Temple and Schur bounds for V₄ as an open chain of 4

Sites 1, 2, 4 are V⁴⁺ (s = 1/2); site 3 is V³⁺ (s = 1). H = Σ J Sᵢ·Sⱼ over 3 bonds (model values, cm⁻¹):
J = 50 on 2–3
J = 22 on 3–4
J = 18 on 1–2
Bound E(S), the lowest energy of total spin S, and find the ground state's spin.

Bounds are rounded outwards (lower ones down, upper ones up), and the squared elements w and the terms of Schur's sum are rounded up. Errors and differences come from the printed numbers.

With S(…) summing spins, H is H₀ = 50 S₂·S₃ + 22 S(2,3)·S₄ plus V = 18 S₁·S₂ − 22 S₂·S₄. If S(2,3) and S(2,3,4) have spins a and b, H₀ has Kambe's levels ε = 14 a(a+1) + 11 b(b+1) − 77. Piece by piece,
  18 S₁·S₂ ≥ −18×(1/2)×(1/2 + 1) = −13.5
  −22 S₂·S₄ ≥ −22×(1/2)×(1/2) = −5.5
So V ≥ −13.5 − 5.5 = −19.

By Weyl, a sector's nth level is at least its nth ε − 19; ρ is this bound for n = 2. Its first Kambe state has ⟨H⟩ = η ≥ E, where each bond of V adds J × projection factors × the dot product of the groups it joins. V's squared elements w to other states follow from 6j symbols, and only nonzero ones are listed. Temple gives E ≥ η − Σw/(ρ − η) if η < ρ. The Schur complement gives E ≥ L if L < ρ and Σ w/(ε − 19 − L) ≤ η − L.

S = 1/2, 3 multiplets: (a, b) = (1/2, 0) at ε = −66.5, (1/2, 1) at −44.5, (3/2, 1) at −2.5.
  η = −66.5 + 0 − 22×(−1/3)×(−3/4) = −72, and ρ = −63.5.
  To (1/2, 1) at −44.5: w = 18²×1/48 = 6.75
  To (3/2, 1) at −2.5: w = 18²×1/6 = 54
  Temple: E ≥ −72 − 60.75/8.5 ≥ −79.15.
  Schur: L = −73.7 works, as 6.75/10.2 + 54/52.2 ≤ 0.662 + 1.035 = 1.697 ≤ 1.7.

S = 3/2, 3 multiplets: (a, b) = (1/2, 1) at ε = −44.5, (3/2, 1) at −2.5, (3/2, 2) at 41.5.
  η = −44.5 + 18×(−1/6)×(1/2) − 22×(−1/3)×(1/4) = −265/6, between −44.167 and −44.166, and ρ = −21.5.
  To (3/2, 1) at −2.5: w = (18 − 4×22)²×1/72 < 68.06
  To (3/2, 2) at 41.5: w = 18²×5/24 = 67.5
  Temple: E ≥ −44.167 − 135.56/22.666 ≥ −50.15.
  Schur: L = −47.73 works, as 68.06/26.23 + 67.5/70.23 ≤ 2.595 + 0.962 = 3.557 ≤ 3.563.

Diagonalization certifies −73.289 ≤ E(1/2) ≤ −73.288. Errors from that upper end, relative to η − E ≈ −72 + 73.288 = 1.288, with Schur and Ritz keeping the lowest Kambe states exactly:
  Weyl: ≥ −85.5 (948%)
  Temple: ≥ −79.15 (455%)
  1 state: ≥ −73.7 (32%), ≤ −72 (100%)
  2 states: ≥ −73.76 (37%), ≤ −72.20 (84%)
Schur's bound holds at every size, but need not rise with it.

For other spins Weyl gives E(5/2) ≥ 22.5 from (3/2, 2). So S = 1/2 is lowest, by between −47.73 + 73.288 = 25.558 and −44.166 + 73.289 = 29.123 cm⁻¹.